Moment hierarchy for the spin-1/2 XYZ model in a field on the stacked square-kagome lattice, J = (1, 1, 1, 1), η = 0.5, Δ = 0.4, h = 4

Spins 1/2 with Pauli matrices X, Y, Z sit on the infinite stacked square-kagome lattice (identical layers directly above each other). Its 3D cell has six sites (A1, A2, B1 to B4), and B2(0,1,0) is B2 shifted by (0,1,0) cells. Each cell's 18 bonds form four symmetry classes:
class 1, J₁ = 1: A1–B1, A1–B2(0,1,0), A1–B3, A1–B4(0,1,0), A2–B1(−1,0,0), A2–B2(−1,0,0), A2–B3, A2–B4 (in a layer, making sheets)
class 2, J₂ = 1: B1–B2, B1–B3, B2–B4, B3–B4 (in a layer, making squares)
class 3, J₃ = 1: A1–A1(0,0,1), A2–A2(0,0,1) (between layers, making chains)
class 4, J₄ = 1: B1–B1(0,0,1), B2–B2(0,0,1), B3–B3(0,0,1), B4–B4(0,0,1) (between layers, making chains)
H = Σ J (XᵢXⱼ + η YᵢYⱼ + Δ ZᵢZⱼ) − h Σ Zᵢ counts each bond once, with η = 0.5, Δ = 0.4 and h = 4. Bound the ground-state energy per site, e.

Bounds and proved ranges are rounded outwards (lower ends down, upper ends up). Gaps and percentages come from the printed numbers.

Let x₁, x₂, x₃, x₄ be the means of ⟨XX⟩ over each class, y₁, y₂, y₃, y₄ those of ⟨YY⟩ over each class, z₁, z₂, z₃, z₄ those of ⟨ZZ⟩ over each class and m(A), m(B) those of ⟨Z⟩ over each letter's sites. Then e = (4/3)x₁ + (2/3)x₂ + (1/3)x₃ + (2/3)x₄ + (2/3)y₁ + (1/3)y₂ + (1/6)y₃ + (1/3)y₄ + (8/15)z₁ + (4/15)z₂ + (2/15)z₃ + (4/15)z₄ − (4/3)m(A) − (8/3)m(B). Let each bond take the field (2/3)|J| from an A site and (2/3)|J| from a B site. One bond splits into blocks with ZZ = −1 and 1, with levels −1.9, 1.1, 0.4 ± √(73/36). Term by term, e ≥ −3 × 1.9 = −5.7000.

Any state bounds e from above. These repeat a unit along the given cell vectors, perhaps with commuting or disjoint gates on top, so that interval arithmetic can evaluate them on the infinite lattice.
optimized unit | repeated by | e ≤
twelve unentangled spins | (1,0,0) (0,1,0) (0,0,2) | −3.1549
twelve spins with 36 commuting gates exp(−iθSᶻSᶻ), one a bond, in local axes | (1,0,0) (0,1,0) (0,0,2) | −3.1764
one 14-site and one 10-site cluster | (1,1,0) (1,−1,0) (0,0,2) | −3.1705
one 12-site cluster joined by three 4-site gates | (1,0,0) (0,1,0) (0,0,2) | −3.1784

The matrix ⟨P†Q⟩ over any list of operators is positive semidefinite in every state. A ground state averaged over symmetries keeps its energy, so entries can be equated under translations and 16 point operations, and many vanish or coincide by spin symmetries and time reversal. Optimizing over the remaining entries, or moments, is a semidefinite program, whose dual certificate is verified in interval arithmetic. Lists are centred on A1 and B1, with 1 included, and reach is the sum of an operator's sites' distances from the centre, in bonds. For example, with A1, B1, A1(0,0,1), B3 as sites 0 to 3, the matrix's real part includes
P \ Q | X₀ | X₁ | X₂ | iZ₀Y₂ | iZ₀Y₃
X₀ | 1 | x₁ | x₃ | y₃ | y₁
X₁ | x₁ | 1 | ⟨X₁X₂⟩ | 0 | 0
X₂ | x₃ | ⟨X₁X₂⟩ | 1 | −z₃ | 0
iZ₀Y₂ | y₃ | 0 | −z₃ | 1 | ⟨Y₂Y₃⟩
iZ₀Y₃ | y₁ | 0 | 0 | ⟨Y₂Y₃⟩ | 1

rung | operators added (how many at each centre) | moments | e ≥ | relative gap to −3.1784 | seconds
1 | X, Y, Z to reach 1 (21+21); H's own bond strings to reach 1 (18+18) | 84 | −3.4616 | 8.9% | <0.1
2 | X, Y, Z to reach 3 (183+180); H's own bond strings to reach 2 (24+24) | 834 | −3.4222 | 7.7% | 1
3 | other Pauli strings on bonds to reach 2 (48+48) | 1371 | −3.3209 | 4.5% | 2
4 | H's own bond strings to reach 4 (132+126); other Pauli strings on bonds to reach 3 (204+204) | 4318 | −3.2648 | 2.7% | 30

Starting from rung 3's −3.3209, each group of operators is either dropped or extended by one shell, and the extensions' gains were used to choose rung 4:
operators | e ≥ if dropped | next reach (how many) | moments | e ≥ if extended
X, Y, Z | −3.4970 | 4 (375+375) | 2548 | −3.3175
H's own bond strings | −3.3794 | 3 (102+102) | 2460 | −3.2884
other Pauli strings on bonds | −3.4222 | 3 (204+204) | 2812 | −3.2810
Dropping X, Y, Z costs most, 0.1761 or 124% of that rung's gap. Of the extensions that were run, that of other Pauli strings on bonds gains most, 0.0399 or 28% of that rung's gap.

Rung 4 raises the −5.7000 found by hand to −3.2648, with a separate certificate that isn't printed. So −3.2648 ≤ e ≤ −3.1784, which is 0.0235 to 0.1099 below the unentangled state's −3.1549. Minimizing and maximizing a mean under rung 3 and e ≤ −3.1784 bounds it too.
symmetry-averaged mean | rung 4, uncertified | best trial state | proved range
x₁ | −0.250 | −0.070 | −0.678 to 0.053
x₂ | −0.249 | −0.553 | −0.826 to 0.559
x₃ | −0.504 | −0.315 | not run
x₄ | −0.503 | −0.588 | not run
y₁ | −0.092 | −0.002 | not run
y₂ | −0.091 | −0.069 | not run
y₃ | −0.161 | 0.010 | not run
y₄ | −0.160 | −0.054 | not run
z₁ | 0.260 | 0.478 | not run
z₂ | 0.260 | 0.294 | not run
z₃ | 0.259 | 0.688 | not run
z₄ | 0.260 | 0.342 | not run
m(A) | 0.600 | 0.828 | not run
m(B) | 0.601 | 0.597 | 0.293 to 0.895
XX on A1–B1(0,0,1) (2 steps) | 0.240 | not run | −0.073 to 0.681
XX on A1–A1(0,0,2) (2 steps) | 0.529 | not run | −0.540 to 0.924
XX on A1–B2(0,0,1) (3 steps) | −0.044 | not run | −0.542 to 0.678
XX on A1–B1(0,0,2) (3 steps) | −0.240 | not run | not run
XX on A1–B2(0,0,2) (4 steps) | 0.049 | not run | not run

At other values of h, rung 3 and a state with commuting gates, its repeating unit and angles chosen afresh for each row, give these bounds, beside some of the rung's uncertified means:
h | e ≥ | e ≤ | relative gap | m(A) | m(B) | XX on A1–B1(0,0,1)
1 | −2.2075 | −1.9325 | 14% | 0.16 | 0.16 | 0.31
2 | −2.4350 | −2.1670 | 12% | 0.30 | 0.30 | 0.29
3 | −2.8014 | −2.5822 | 8.5% | 0.44 | 0.44 | 0.27
5 | −3.9791 | −3.9294 | 1.3% | 0.72 | 0.72 | 0.20
6 | −4.8602 | −4.8414 | 0.39% | 0.97 | 0.97 | 0.05
8 | −6.8326 | −6.8287 | 0.057% | 0.99 | 0.99 | 0.01